Rotating before bounding: the Majorana–Hubbard model on an open chain of eight sites

The γᵢ are Hermitian, with γᵢγⱼ + γⱼγᵢ = 2δᵢⱼ, and act on 16 states, of both fermion parities. A string is a Hermitian product such as iγ₁γ₂, and squares to 1. Enclose the lowest eigenvalue E₀ of
  (a) H = iγ₁γ₂ + iγ₂γ₃ + iγ₃γ₄ + iγ₄γ₅ + iγ₅γ₆ + iγ₆γ₇ + iγ₇γ₈ + 3γ₅γ₆γ₇γ₈
  (b) H = 2iγ₁γ₂ + 2iγ₂γ₃ + 2iγ₃γ₄ + 2iγ₄γ₅ + 2iγ₅γ₆ + 2iγ₆γ₇ + 2iγ₇γ₈ − γ₂γ₃γ₄γ₅

Bounds, including intermediate ones, are rounded outwards (lower ones down, upper ones up). Percentages come from the rounded numbers as printed.

(a) A sum Σ aP of mutually anticommuting strings squares to Σ a², so it is at least −√(Σ a²). Splitting the terms into such groups,
  iγ₂γ₃ + iγ₃γ₄ ≥ −√(1 + 1) = −√2
  iγ₄γ₅ + 3γ₅γ₆γ₇γ₈ ≥ −√(1 + 9) = −√10
  iγ₆γ₇ + iγ₇γ₈ ≥ −√(1 + 1) = −√2
  iγ₁γ₂ + iγ₅γ₆ ≥ −2 (term by term)
and E₀ ≥ −2 − 2√2 − √10 ≥ −7.9908.

A unitary U = exp(iθG/2) keeps the spectrum but changes this bound, so G and θ can be chosen to improve it. A string P that anticommutes with G becomes U†PU = cP + i·sPG, where c = cos θ and s = sin θ. G = iγ₁γ₃ with c = 0.6, s = −0.8 sends
  iγ₁γ₂ → (3i/5)γ₁γ₂ − (4i/5)γ₂γ₃, iγ₂γ₃ → (3i/5)γ₂γ₃ + (4i/5)γ₁γ₂, iγ₃γ₄ → (3i/5)γ₃γ₄ − (4i/5)γ₁γ₄
and gives H′ = (7i/5)γ₁γ₂ − (i/5)γ₂γ₃ + (3i/5)γ₃γ₄ − (4i/5)γ₁γ₄ + iγ₄γ₅ + iγ₅γ₆ + iγ₆γ₇ + iγ₇γ₈ + 3γ₅γ₆γ₇γ₈.
G = iγ₆γ₈ with c = 0.6, s = 0.8 sends
  iγ₅γ₆ → (3i/5)γ₅γ₆ − (4i/5)γ₅γ₈, iγ₆γ₇ → (3i/5)γ₆γ₇ + (4i/5)γ₇γ₈, iγ₇γ₈ → (3i/5)γ₇γ₈ − (4i/5)γ₆γ₇
and gives H″ = (7i/5)γ₁γ₂ − (i/5)γ₂γ₃ + (3i/5)γ₃γ₄ − (4i/5)γ₁γ₄ + iγ₄γ₅ + (3i/5)γ₅γ₆ − (4i/5)γ₅γ₈ − (i/5)γ₆γ₇ + (7i/5)γ₇γ₈ + 3γ₅γ₆γ₇γ₈.

Grouping again,
  (7i/5)γ₁γ₂ − (4i/5)γ₁γ₄ ≥ −1.613
  −(i/5)γ₂γ₃ + (3i/5)γ₃γ₄ ≥ −0.633
  iγ₄γ₅ + 3γ₅γ₆γ₇γ₈ ≥ −3.163
  (3i/5)γ₅γ₆ − (i/5)γ₆γ₇ ≥ −0.633
  −(4i/5)γ₅γ₈ + (7i/5)γ₇γ₈ ≥ −1.613
so E₀ ≥ −7.655.

For an upper bound, use the original H and start from the state with iγ₁γ₂ = iγ₃γ₄ = iγ₅γ₆ = iγ₇γ₈ = −1. Apply U in turn for
  G = iγ₅γ₇, c₁ = 15/17, s₁ = −8/17
  G = iγ₁γ₃, c₂ = 15/17, s₂ = −8/17
  G = γ₄γ₆γ₇γ₈, c₃ = 40/41, s₃ = 9/41
Only products of the fixed strings have nonzero means in the starting state, so ⟨iγ₁γ₂⟩ = −c₂ = −15/17, ⟨iγ₂γ₃⟩ = s₂ = −8/17, ⟨iγ₃γ₄⟩ = −c₂c₃ = −600/697, ⟨iγ₄γ₅⟩ = −s₃ = −9/41, ⟨iγ₅γ₆⟩ = −c₁c₃ = −600/697, ⟨iγ₆γ₇⟩ = s₁ = −8/17, ⟨iγ₇γ₈⟩ = −c₁ = −15/17, ⟨γ₅γ₆γ₇γ₈⟩ = −c₃ = −40/41. This gives ⟨H⟩ = −15/17 − 8/17 − 600/697 − 9/41 − 600/697 − 8/17 − 15/17 + 3·(−40/41) = −5279/697 ≤ −7.5738.

Hence −7.655 ≤ E₀ ≤ −7.5738, a gap of 1.1% of the trial energy's depth below the spectrum's mean (at 0). Numerically (uncertified) E₀ ≈ −7.5771, so the lower bound has 96% of the slack.

(b) Grouping the terms,
  2iγ₁γ₂ + 2iγ₂γ₃ ≥ −√(4 + 4) = −2√2
  2iγ₃γ₄ + 2iγ₄γ₅ ≥ −√(4 + 4) = −2√2
  −γ₂γ₃γ₄γ₅ + 2iγ₅γ₆ ≥ −√(1 + 4) = −√5
  2iγ₆γ₇ + 2iγ₇γ₈ ≥ −√(4 + 4) = −2√2
and E₀ ≥ −6√2 − √5 ≥ −10.7214.

G = iγ₁γ₃ with c = 0.6, s = −0.8 sends
  2iγ₁γ₂ → (6i/5)γ₁γ₂ − (8i/5)γ₂γ₃, 2iγ₂γ₃ → (6i/5)γ₂γ₃ + (8i/5)γ₁γ₂, 2iγ₃γ₄ → (6i/5)γ₃γ₄ − (8i/5)γ₁γ₄, −γ₂γ₃γ₄γ₅ → −0.6γ₂γ₃γ₄γ₅ − 0.8γ₁γ₂γ₄γ₅
and gives H′ = (14i/5)γ₁γ₂ − (2i/5)γ₂γ₃ + (6i/5)γ₃γ₄ − (8i/5)γ₁γ₄ + 2iγ₄γ₅ + 2iγ₅γ₆ + 2iγ₆γ₇ + 2iγ₇γ₈ − 0.6γ₂γ₃γ₄γ₅ − 0.8γ₁γ₂γ₄γ₅.
G = iγ₅γ₇ with c = 0.6, s = 0.8 sends
  2iγ₄γ₅ → (6i/5)γ₄γ₅ − (8i/5)γ₄γ₇, 2iγ₅γ₆ → (6i/5)γ₅γ₆ + (8i/5)γ₆γ₇, 2iγ₆γ₇ → (6i/5)γ₆γ₇ − (8i/5)γ₅γ₆, 2iγ₇γ₈ → (6i/5)γ₇γ₈ + (8i/5)γ₅γ₈, −0.6γ₂γ₃γ₄γ₅ → −0.36γ₂γ₃γ₄γ₅ + 0.48γ₂γ₃γ₄γ₇, −0.8γ₁γ₂γ₄γ₅ → −0.48γ₁γ₂γ₄γ₅ + 0.64γ₁γ₂γ₄γ₇
and gives H″ = (14i/5)γ₁γ₂ − (2i/5)γ₂γ₃ + (6i/5)γ₃γ₄ − (8i/5)γ₁γ₄ + (6i/5)γ₄γ₅ − (8i/5)γ₄γ₇ − (2i/5)γ₅γ₆ + (14i/5)γ₆γ₇ + (6i/5)γ₇γ₈ + (8i/5)γ₅γ₈ − 0.36γ₂γ₃γ₄γ₅ + 0.48γ₂γ₃γ₄γ₇ − 0.48γ₁γ₂γ₄γ₅ + 0.64γ₁γ₂γ₄γ₇.

Grouping again,
  (14i/5)γ₁γ₂ − (8i/5)γ₁γ₄ − 0.36γ₂γ₃γ₄γ₅ + 0.48γ₂γ₃γ₄γ₇ ≥ −3.281
  −(2i/5)γ₂γ₃ + (6i/5)γ₃γ₄ − 0.48γ₁γ₂γ₄γ₅ + 0.64γ₁γ₂γ₄γ₇ ≥ −1.497
  (6i/5)γ₄γ₅ − (2i/5)γ₅γ₆ + (8i/5)γ₅γ₈ ≥ −2.04
  −(8i/5)γ₄γ₇ + (14i/5)γ₆γ₇ + (6i/5)γ₇γ₈ ≥ −3.441
so E₀ ≥ −10.259.

For an upper bound, use the original H and start from the state with iγ₁γ₂ = iγ₃γ₄ = iγ₅γ₆ = iγ₇γ₈ = −1. Apply U in turn for
  G = iγ₄γ₆, c₁ = 15/17, s₁ = 8/17
  G = iγ₆γ₈, c₂ = 15/17, s₂ = 8/17
  G = iγ₂γ₄, c₃ = 12/13, s₃ = 5/13
Then ⟨iγ₁γ₂⟩ = −c₃ = −12/13, ⟨iγ₂γ₃⟩ = −c₁s₃ = −75/221, ⟨iγ₃γ₄⟩ = −c₁c₃ = −180/221, ⟨iγ₄γ₅⟩ = −s₁c₃ = −96/221, ⟨iγ₅γ₆⟩ = −c₁c₂ = −225/289, ⟨iγ₆γ₇⟩ = −s₂ = −8/17, ⟨iγ₇γ₈⟩ = −c₂ = −15/17, ⟨γ₂γ₃γ₄γ₅⟩ = 0. This gives ⟨H⟩ = 2·(−12/13) + 2·(−75/221) + 2·(−180/221) + 2·(−96/221) + 2·(−225/289) + 2·(−8/17) + 2·(−15/17) ≤ −9.2856.

Hence −10.259 ≤ E₀ ≤ −9.2856, a gap of 10% of the trial energy's depth below the spectrum's mean (at 0). Numerically E₀ ≈ −9.3214, so the lower bound has 96% of the slack.